24 spin-polarized electrons on Haldane's sphere at 2l = 29 with softened Coulomb repulsion in the n = 1 level

N = 24 spin-polarized electrons share the 30 orbitals of one Landau level on a sphere, a finite shell with l = 29/2. That is one flux quantum below the value 2l = (5/4) N of the conjugate Laughlin ν = 4/5 state. With n_m the number of pairs of angular momentum 2l − m (m odd), and Haldane's pseudopotentials V_m as coefficients,
H = 0.2463 n₁ + 0.2183 n₃ + 0.1973 n₅ + 0.1815 n₇ + 0.1695 n₉ + 0.1602 n₁₁ + 0.153 n₁₃ + 0.1473 n₁₅ + 0.1427 n₁₇ + 0.1392 n₁₉ + 0.1364 n₂₁ + 0.1344 n₂₃ + 0.1329 n₂₅ + 0.132 n₂₇ + 0.1316 n₂₉.
These are the rounded values for 1/√(r² + 9) (in units of e²/εℓ) in the n = 1 Landau level, with r the chord in magnetic lengths ℓ and radius √(27/2). There is no neutralizing background. Bound the ground-state energy E.

Bounds are rounded outwards (lower ones down, upper ones up), and the certificate's constant down. Gaps come from the printed numbers, and the shares of the excess are rounded to sum to 100%.

The 15 numbers n_m ≥ 0 sum to 276. Spread evenly over the pair states they give 49.6078, the mean energy of all 593,775 states. The occupations 011111111111100001111111111110 of the L_z orbitals give E ≤ 49.4469. An unrestricted determinant (0.3 s) gives E ≤ 49.4136. The best vector in 11,963 occupation states (8 s) gives E ≤ 49.3960. Gaps to the best upper bound are given as shares of the 0.2118 gained below that mean.

Minimizing ⟨H⟩ over mean n_m, under conditions that every state obeys, bounds E from below. The rank-k density multipole has the square G_k = 24 + 2 Σ R_k(m) n_m ≥ 0, where the 6j symbol in R_k(m) = 30(−1)^m{29/2 29/2 29−m; 29/2 29/2 k} makes it a polynomial in x = (29 − m)(30 − m)/449.5 − 1: R₁ = x, R₂ = (2697 x² + 6 x − 899)/1792. The six holes form h_m = n_m − (3/5) w_m ≥ 0 pairs in a channel of w_m states, so n₁ ≥ 171/5, n₃ ≥ 159/5, n₅ ≥ 147/5 and so on.
With G₁ alone, the minimum 47.1654 has n₇ ≈ 31.95 and n₉ ≈ 244.05, where R₁ ≈ 0.126, −0.066 and G₁ = 0. Dually, with rounded multipliers, every V_m ≥ 0.1736 + 0.0627 R₁, and Σ R_k n_m ≥ −12, so E ≥ 276·0.1736 − 12·0.0627 ≥ 47.1612.
With G₁ and G₂ alone, the minimum 48.9335 has n₅ ≈ 139.25, n₇ ≈ 69.40 and n₂₉ ≈ 67.35, where R₂ ≈ −0.332, −0.477, 1.000 and G₁ = G₂ = 0. Dually, again with rounded multipliers, every V_m ≥ 0.1807 + 0.0647 R₁ + 0.0155 R₂, so E ≥ 276·0.1807 − 12·0.0802 ≥ 48.9108.
With G₁, …, G₃ alone, the minimum 49.3556 has n₃ ≈ 99.97, n₅ ≈ 33.86, n₁₁ ≈ 32.24 and n₁₇ ≈ 109.93, where R₃ ≈ −0.400, −0.415, 0.323, 0.288 and G₁ = G₂ = G₃ = 0.
With G₁, …, G₄ alone, the minimum 49.3753 has n₁ ≈ 43.81, n₅ ≈ 32.31, n₇ ≈ 99.40, n₁₇ ≈ 73.48 and n₂₁ ≈ 26.99, where R₄ ≈ −0.194, −0.006, 0.314, −0.432, −0.101 and G₁ = G₂ = G₃ = G₄ = 0.
Each row gives the bound, and the multipole that its minimum violates most, both from unrounded n_m.
conditions | E ≥ | gap | worst multipole | time
G_k, k ≤ 1 | 47.1654 | 1053% | G₂ = −248 | <1 ms
G_k, k ≤ 2 | 48.9335 | 218% | G₃ = −253 | <1 ms
G_k, k ≤ 3 | 49.3556 | 19% | G₄ = −138 | 1 ms
G_k, k ≤ 4 | 49.3753 | 9.8% | G₇ = −98 | 1 ms
G_k, k ≤ 5 | 49.3753 | 9.8% | G₇ = −98 | 1 ms
G_k, k ≤ 6 | 49.3756 | 9.6% | G₇ = −144 | 2 ms
G_k, k ≤ 8 | 49.3785 | 8.3% | G₂₁ = −40 | 3 ms
G_k, k ≤ 10 | 49.3793 | 7.9% | G₁₂ = −56 | 4 ms
G_k, k ≤ 12 | 49.3804 | 7.4% | G₁₆ = −32 | 4 ms
G_k, k ≤ 16 | 49.3818 | 6.7% | G₁₉ = −19 | 9 ms
G_k, k ≤ 20 | 49.3824 | 6.4% | G₂₁ = −3.3 | 10 ms
G_k, k ≤ 28 | 49.3826 | 6.3% | all ≥ 0 | 20 ms
all G_k, holes | 49.3883 | 3.6% | all ≥ 0 | 10 ms
Onsager's choice, subtracting the potential's own multipole expansion, gives 49.3689 (gap 13%).

A rounded certificate for the full linear program subtracts
0.030747 G₁ + 0.006558 G₂ + 0.000035 G₁₉ + 0.010366 h₁ + 0.004035 h₃ + 0.001018 h₅ + 0.000304 h₁₁ + 0.000766 h₁₃ + 0.00101 h₁₅ + 0.001003 h₁₇ + 0.000944 h₁₉ + 0.000699 h₂₁ + 0.000484 h₂₃ + 0.000231 h₂₅
from H, leaving the constant −0.3048192 and pair energies ≥ 0.1800471. So E ≥ 276·0.1800471 − 0.3048192 ≥ 49.3881. The best trial state's excess of 0.0079 over that sits, by unrounded values, in G₂ (37%), h₅ (20%), h₁₃ (8%), h₁₁ (8%), h₁₅ (5%) and h₂₃ (4%), with the other 18% in smaller terms. The unrounded certificate, which isn't printed, proves the stronger 49.3883.

For cubic O, O†O + OO† has no three-body part, so it constrains the n_m too. Its positivity for O = a†a†a† (T1: 39 blocks up to 5×5, 0.1 s) leaves the bound as it is. Adding O = a†a†a (T2: 43 blocks up to 15×15, 0.3 s) gives 49.3934 (gap 1.2%). In all, 49.3934 ≤ E ≤ 49.3960, with the lower bound from the run with T2, whose own certificate isn't printed.

The mean n_m for m ≤ 19 at each optimum, and the structure factor from all the unrounded n_m (uncertified):
m | x | spread evenly | linear program | + T1, T2 | best trial
1 | 0.81 | 36.17 | 34.20 | 34.20 | 34.20
3 | 0.56 | 33.63 | 31.80 | 31.80 | 31.84
5 | 0.33 | 31.09 | 29.40 | 30.15 | 30.95
7 | 0.13 | 28.55 | 30.81 | 32.17 | 30.72
9 | −0.07 | 26.01 | 32.82 | 27.76 | 28.06
11 | −0.24 | 23.48 | 22.20 | 24.18 | 24.14
13 | −0.39 | 20.94 | 19.80 | 20.53 | 20.64
15 | −0.53 | 18.40 | 17.40 | 17.46 | 17.74
17 | −0.65 | 15.86 | 15.00 | 15.11 | 15.20
19 | −0.76 | 13.32 | 12.60 | 12.61 | 12.84
G_k/24 for k = 1, …, 12, linear program: 0, 0, 0.02, 0.83, 0.03, 0.19, 0.04, 0.64, 0.11, 0.26, 0.07, 0.48.
+ T1, T2: 0.00, 0.01, 0.09, 0.61, 0.20, 0.15, 0.19, 0.30, 0.31, 0.25, 0.20, 0.21.
Best trial: 0.00, 0.02, 0.12, 0.56, 0.20, 0.19, 0.20, 0.29, 0.26, 0.25, 0.25, 0.25.

Adding ⟨H⟩ ≤ 49.396 and extremizing each quantity proves that every ground state has 34.20 ≤ ⟨n₁⟩ ≤ 34.51, 31.80 ≤ ⟨n₃⟩ ≤ 32.57, 9.38 ≤ ⟨G₄⟩ ≤ 16.80 and G₁ ≤ 0.0815. As L(L + 1) = 224.75 G₁, its angular momentum is L ≤ 3, out of a possible 72.